Seven strictly correlated electrons in a power-law cloud with a Gaussian core

In continuous three-dimensional space, seven electrons have a density ρ that is the sum of a part ∝ exp(−r²), holding 3, and a part ∝ (1 + r²/36)⁻⁴, holding 4. Pairs at distance d repel with w = 1/d. V is the least mean repulsion of any plan, a joint distribution of the 7 positions with density ρ.

Bounds on V are rounded outwards (lower ones down, upper ones up), and percentages come from the printed numbers unless stated otherwise. Each ⟨1/r⟩_k is rounded up.

A simple plan puts electron k in the k-th concentric shell of unit charge, in a random direction. By Newton's theorem it sees the inner ones as central charges, so V ≤ Σ(k − 1)⟨1/r⟩_k ≤ 1·0.954 + 2·0.679 + 3·0.441 + 4·0.274 + 5·0.191 + 6·0.118 ≤ 6.40.

Upper bounds. The mean number N(r) within r is 1, 2, … at r = 0.869, 1.25, 1.78, 3.00, 4.43, 6.38. Cut ρ into 1400 thin shells of equal weight, deal them into 200 equally likely configurations, optimize each one's angles and rotate it at random. Placing electrons at N(r) = t, 1 + t, 2 + t, … for 0 < t < 1 gives V ≤ 5.3464, the zigzag t, 2 − t, 2 + t, 4 − t, 4 + t, … gives 5.2910, and annealing the deal gives 5.2841 (3 s).

Lower bounds. Suppose w ≥ g = u(r) + u(r′) + Σ_{l≤L} K_l(r, r′) P_l(cos θ) at all radii and mutual angles θ, where each kernel K_l is positive semidefinite. Summed over all pairs and self-pairs, its term is a sum of squared multipole moments, which average at least those of ρ (zero for l > 0). So V ≥ 6∫ρu + ½∬ρρK₀ − ½Σ∫ρK_l(r, r). A semidefinite program finds g in 18 radial splines, and interval arithmetic checks it everywhere, lowering it slightly where needed. Gaps to the best plan are relative to its repulsion:
L | unknowns | V ≥ | gap | time | g at r = r′ = 2.3
0 | 171 | 4.4497 | 16% | 5 s | 0.217
1 | 342 | 5.2515 | 0.62% | 8 s | 0.299 + 0.098 cos θ
2 | 513 | 5.2735 | 0.20% | 7 s | 0.314 + 0.120 cos θ + 0.023 P₂
3 | 684 | no gain | 0.20% | 13 s | 0.314 + 0.121 cos θ + 0.023 P₂
4 | 855 | 5.2736 | 0.20% | 16 s | 0.314 + 0.120 cos θ + 0.023 P₂
Terms of g under 0.0005 in size are left out.

So 5.2736 ≤ V ≤ 5.2841. What follows is uncertified. In the best plan, multipole fluctuations account for 7% of the unrounded gap (l = 0), 12% (l = 1), 8% (l = 2) and 5% (l = 4). The rest is any other l, w − g on the plan's pairs, and discretization.

The bound's derivative approximates the Kantorovich potential v = δV/δρ; a trap −v would balance the repulsion. The last three columns are averages over the best plan, for an electron at r and for the count within r:
r | N(r) | ρ | v − v(11) | r² × outward force | distance to nearest neighbour | count's variance
0.46 | 0.20 | 0.45 | 2.32 | 0.10 | 1.7 | 0.16
0.7 | 0.60 | 0.34 | 2.19 | 0.30 | 1.6 | 0.24
0.96 | 1.24 | 0.23 | 2.02 | 0.60 | 1.6 | 0.18
1.2 | 1.87 | 0.14 | 1.86 | 0.93 | 1.7 | 0.35
1.5 | 2.55 | 0.069 | 1.67 | 1.37 | 1.8 | 0.27
1.9 | 3.15 | 0.025 | 1.45 | 1.89 | 2.0 | 0.39
2.7 | 3.79 | 0.0075 | 1.09 | 2.70 | 2.8 | 0.50
3.7 | 4.50 | 0.0041 | 0.788 | 3.44 | 3.6 | 0.25
4.6 | 5.11 | 0.0024 | 0.594 | 4.02 | 4.3 | 0.10
5.8 | 5.76 | 0.0011 | 0.405 | 4.51 | 5.2 | 0.19
7.7 | 6.39 | 0.00031 | 0.204 | 4.98 | 6.9 | 0.30
11 | 6.81 | 4.1×10⁻⁵ | 0 | 5.39 | 10 | 0.15

How closely the rounded series for g follow w at r = r′ = 2.3:
θ | w | L = 1 | L = 2 | L = 4
15° | 1.665 | 0.394 | 0.451 | 0.451
30° | 0.840 | 0.384 | 0.432 | 0.432
45° | 0.568 | 0.368 | 0.405 | 0.405
60° | 0.435 | 0.348 | 0.371 | 0.371
75° | 0.357 | 0.324 | 0.336 | 0.336
90° | 0.307 | 0.299 | 0.303 | 0.303
105° | 0.274 | 0.274 | 0.274 | 0.274
120° | 0.251 | 0.250 | 0.251 | 0.251
150° | 0.225 | 0.214 | 0.224 | 0.224
180° | 0.217 | 0.201 | 0.217 | 0.217

Each program's dual is a relaxed pair distribution. In any plan 7 + 2⟨Σ_{i<j} P_l(cos θ)⟩ is a mean square, but these distributions need to keep it nonnegative only for l ≤ L:
l | L = 1 | L = 2 | L = 4 | plan
1 | 0.1 | 0.1 | 0.1 | 0.1
2 | −7 | 3 | 3 | 4
3 | 13 | 7 | 6 | 6
4 | 14 | 14 | 13 | 11
5 | 1.7 | 0.4 | −1.0 | 2.3
6 | 7 | 13 | 12 | 12

Some of the plan's configurations, as radii and angles from the outermost, with their repulsion before rounding:
13 at 0°, 6.3 at 173°, 2.4 at 79°, 2.3 at 76°, 2.1 at 73°, 1.1 at 177°, 0.36 at 10°: repulsion 5.09
9.9 at 0°, 4.6 at 135°, 4.3 at 127°, 1.6 at 73°, 1.6 at 72°, 1.4 at 53°, 0.54 at 175°: repulsion 5.32
8.1 at 0°, 5.4 at 141°, 4.0 at 114°, 2.0 at 85°, 1.5 at 70°, 1.1 at 44°, 0.65 at 177°: repulsion 5.34
7.1 at 0°, 5.6 at 134°, 3.7 at 106°, 2.5 at 95°, 1.3 at 66°, 0.96 at 45°, 0.75 at 177°: repulsion 5.33
6.5 at 0°, 5.4 at 127°, 3.4 at 101°, 3.2 at 100°, 1.2 at 61°, 0.92 at 51°, 0.83 at 178°: repulsion 5.34